Building Bazley's bound for ¹Σ⁺, ³Σ⁺ and ³Π in LiH₂³⁺ (line with spacings R and 5R/4, R = 1.25 bohr)

Two electrons move in the continuum around fixed nuclei: Li, H(1) and H(2) lie on a line in that order, with spacings R and 5R/4, where R = 1.25. In atomic units Ĥ = h₁ + h₂ + 1/r₁₂, with h = −∇²/2 − 3/r_Li − 1/r_H(1) − 1/r_H(2). Energies omit the nuclear repulsion, 3/1.25 + 1/1.5625 + 3/2.8125 ≈ 4.107. The point group is C∞v, of whose rotations about the z axis only multiples of 45° are used to sort the states. In each of the sectors ¹Σ⁺ (totally symmetric), ³Σ⁺ and ³Π (transforming like x), the levels are E₀ ≤ E₁ ≤ …, with each multiplet counted once. Which configurations carry the lower bound on E₀?

Bounds are rounded outwards (lower ones down, upper ones up). Gaps and percentages come from the printed numbers.

The states of h below −0.62 are counted by the eigenvalues above 1 of its Birman–Schwinger kernel. Expanding that in 1950 Sturmians, with a bound on the rest, shows that eigenvalue number 30 is at most 0.971, so there are only 29: 9×σ + 6×π + 3×δ + φ. Gaussian orbitals |i⟩ approximate those, and 4×σ + 2×π more, marked °, allow for correlation. Bounds on their residuals prove h ≥ Σ eᵢ|i⟩⟨i| − 0.62(1 − P), where P projects on all 37. These are the main ones used below, with their radius about the centre of charge, their mean inverse distance from each kind of centre (which shows where they sit) and their e:

orbital | √⟨r²⟩ | ⟨1/r_Li⟩ | ⟨1/r_H(1)⟩ | ⟨1/r_H(2)⟩ | e
1σ | 0.961 | 2.98 | 0.84 | 0.36 | −5.677
2σ | 1.22 | 0.86 | 1.43 | 0.68 | −2.876
1π | 1.64 | 0.82 | 0.68 | 0.38 | −2.092
3σ | 2.17 | 0.64 | 0.64 | 0.76 | −1.895
4σ | 2.2 | 0.72 | 0.53 | 0.67 | −1.795
2π | 2.5 | 0.49 | 0.52 | 0.48 | −1.338
5σ | 2.8 | 0.47 | 0.57 | 0.37 | −1.288
3π | 3.5 | 0.41 | 0.38 | 0.26 | −1.058
6σ | 4.2 | 0.38 | 0.32 | 0.26 | −0.956
7σ | 3.4 | 0.42 | 0.41 | 0.47 | −0.919
6π | 6.0 | 0.25 | 0.23 | 0.18 | −0.636
10σ° | 2.5 | 1.12 | 0.92 | 0.46 | −0.448
11σ° | 2.3 | 1.07 | 0.88 | 1.43 | −0.354
12σ° | 2.4 | 2.12 | 0.72 | 0.80 | −0.271
13σ° | 2.4 | 1.08 | 1.61 | 0.70 | −0.031
8π° | 2.7 | 1.16 | 0.70 | 0.34 | −0.004

Without repulsion a configuration has its bare energy, the sum of its e. A state with an electron outside P is only known to lie above −5.677 − 0.62 = −6.297, a ceiling on every bound from these orbitals. Bazley's projection restores part of the repulsion: by Cauchy–Schwarz, 1/r₁₂ is at least the operator that is (Q r₁₂ Q)⁻¹ on a set Q of configurations and 0 elsewhere, so that replacement lowers every level. A bound is set either by an eigenvalue of the matrix inside Q or by something left outside. Q starts from the lowest configuration. Each later step adds the lowest one outside if that holds the bound down, and otherwise the one that gains most at that step. The first few give a certificate: with their bare energies D on a diagonal and a rounded matrix M ≥ Q r₁₂ Q, completing squares in D + M⁻¹ − x leaves as many negative ones as there are eigenvalues below x. That is done with the exact M⁻¹ and shown rounded, without terms under 0.0005, and rounding M and x can leave it a little below the table's row for the same configurations. The conclusions use each table's last row, and not these short certificates.

¹Σ⁺ has 13·14/2 (σ⊗σ) + 8·9/2 (π⊗π) + 3·4/2 (δ⊗δ) + 1·2/2 (φ⊗φ) = 134 configurations. From above, 256 correlated Gaussians give −9.6491, which leaves 1.7049 to recover from bare (1σ)².

added to Q | its bare energy | bound set by | E₀ ≥ | recovered
(1σ)² | −5.677 − 5.677 = −11.354 | Q's matrix | −9.996 | 79.7%
1σ 4σ | −5.677 − 1.795 = −7.472 | Q's matrix | −9.974 | 80.9%
1σ 2σ | −5.677 − 2.876 = −8.553 | Q's matrix | −9.949 | 82.4%
1σ 12σ° | −5.677 − 0.271 = −5.948 | Q's matrix | −9.928 | 83.6%
1σ 13σ° | −5.677 − 0.031 = −5.708 | Q's matrix | −9.918 | 84.2%
1σ 7σ | −5.677 − 0.919 = −6.596 | Q's matrix | −9.907 | 84.9%
1σ 11σ° | −5.677 − 0.354 = −6.031 | Q's matrix | −9.890 | 85.9%
all 134 |  | Q's matrix | −9.787 | 91.9%

For the first three, with x = −9.951:

rows of M | rows of M⁻¹, to four decimals | diagonal of D + M⁻¹ − x
0.737  −0.173  −0.154 | 1.4215  0.1313  0.1618 | 0.0185
−0.173  2.207  −0.271 | 0.1313  0.4750  0.0947 | 2.9540
−0.154  −0.271  1.573 | 0.1618  0.0947  0.6679 | 2.0659

The quadratic form is about 2.954(v₂ + 0.044v₁ + 0.032v₃)² + 2.063(v₃ + 0.076v₁)² + 0.0006v₁². Outside Q nothing is below 1σ 3σ at −7.572, so E₀ ≥ −9.951, against the table's −9.949.

³Σ⁺ has 13·12/2 (σ⊗σ) + 8·7/2 (π⊗π) + 3·2/2 (δ⊗δ) = 109 configurations. From above, 256 correlated Gaussians give −7.8951, which leaves 0.6579 to recover from bare 1σ 2σ.

added to Q | its bare energy | bound set by | E₀ ≥ | recovered
1σ 2σ | −5.677 − 2.876 = −8.553 | Q's matrix | −7.958 | 90.4%
1σ 3σ | −5.677 − 1.895 = −7.572 | Q's matrix | −7.946 | 92.3%
2σ 3σ | −2.876 − 1.895 = −4.771 | Q's matrix | −7.940 | 93.2%
1σ 4σ | −5.677 − 1.795 = −7.472 | Q's matrix | −7.936 | 93.8%
2σ 10σ° | −2.876 − 0.448 = −3.324 | Q's matrix | −7.934 | 94.1%
2σ 6σ | −2.876 − 0.956 = −3.832 | Q's matrix | −7.931 | 94.5%
1σ 5σ | −5.677 − 1.288 = −6.965 | Q's matrix | −7.929 | 94.8%
all 109 |  | Q's matrix | −7.906 | 98.3%

For the first three, with x = −7.941:

rows of M | rows of M⁻¹, to four decimals | diagonal of D + M⁻¹ − x
1.680  −0.404  −0.208 | 0.6285  0.1120  0.0513 | 0.0165
−0.404  2.244  0.051 | 0.1120  0.4658  −0.0002 | 0.8348
−0.208  0.051  2.437 | 0.0513  −0.0002  0.4147 | 3.5847

The quadratic form is about 3.585(v₃ + 0.014v₁)² + 0.835(v₂ + 0.134v₁)² + 0.0008v₁². Outside Q nothing is below 1σ 4σ at −7.472, so E₀ ≥ −7.941, against the table's −7.940.

³Π has 13·8 (σ⊗π) + 8·3 (π⊗δ) + 3·1 (δ⊗φ) = 131 configurations. From above, 256 correlated Gaussians give −7.0905, which leaves 0.6785 to recover from bare 1σ 1π.

added to Q | its bare energy | bound set by | E₀ ≥ | recovered
1σ 1π | −5.677 − 2.092 = −7.769 | Q's matrix | −7.155 | 90.5%
1σ 3π | −5.677 − 1.058 = −6.735 | Q's matrix | −7.145 | 92.0%
1σ 8π° | −5.677 − 0.004 = −5.681 | Q's matrix | −7.139 | 92.9%
1σ 6π | −5.677 − 0.636 = −6.313 | Q's matrix | −7.133 | 93.7%
1π 4σ | −2.092 − 1.795 = −3.887 | Q's matrix | −7.130 | 94.2%
1σ 2π | −5.677 − 1.338 = −7.015 | Q's matrix | −7.127 | 94.6%
1π 3σ | −2.092 − 1.895 = −3.987 | Q's matrix | −7.126 | 94.8%
all 131 |  | Q's matrix | −7.105 | 97.9%

For the first three, with x = −7.139:

rows of M | rows of M⁻¹, to four decimals | diagonal of D + M⁻¹ − x
1.628  −0.386  −0.175 | 0.6432  0.0880  0.0756 | 0.0132
−0.386  3.209  −0.449 | 0.0880  0.3337  0.0822 | 0.7377
−0.175  −0.449  2.011 | 0.0756  0.0822  0.5222 | 1.9802

The quadratic form is about 1.980(v₃ + 0.038v₁ + 0.041v₂)² + 0.734(v₂ + 0.116v₁)² + 0.0005v₁². Outside Q nothing is below 1σ 2π at −7.015, so E₀ ≥ −7.139.

Taking out of the full Q every configuration with an orbital of one symmetry lowers the bounds by:

orbitals | ¹Σ⁺ | ³Σ⁺ | ³Π
σ | 1.567 (to bare (1σ)²) | 0.647 (to bare 1σ 2σ) | 0.664 (to bare 1σ 1π)
π | 0.037 | 0.005 | 0.664 (to bare 1σ 1π)
δ | under 0.001 | under 0.001 | 0.003
φ | under 0.001 | unused | under 0.001

The full bounds took 20 s. In the vector that attains each (uncertified), the slack comes from the projected repulsion and from replacing h by e. Those two parts reach from the unrounded bound up to that vector's own true energy, and so need not add up to the gap to the Gaussians' upper bound. That gap is also given relative to the ionization energy (the ion's ground energy, from a separate trial function, less this level's upper bound: −5.674 + 9.649 = 3.975 for ¹Σ⁺, −5.674 + 7.895 = 2.221 for ³Σ⁺, −5.674 + 7.090 = 1.416 for ³Π).

sector | leading weights | true − projected repulsion | ⟨h₁ + h₂⟩ − bare | gap
¹Σ⁺ | (1σ)² 0.977, 1σ 2σ 0.0096, 1σ 4σ 0.0056 | 1.6155 − 1.4770 = 0.1385 | 0.0178 | 0.1379 (3.5%)
³Σ⁺ | 1σ 2σ 0.965, 1σ 3σ 0.024, 1σ 4σ 0.0071 | 0.6122 − 0.6061 = 0.0061 | 0.0069 | 0.0109 (0.49%)
³Π | 1σ 1π 0.946, 1σ 2π 0.027, 1σ 3π 0.020 | 0.6211 − 0.6104 = 0.0107 | 0.0077 | 0.0145 (1.0%)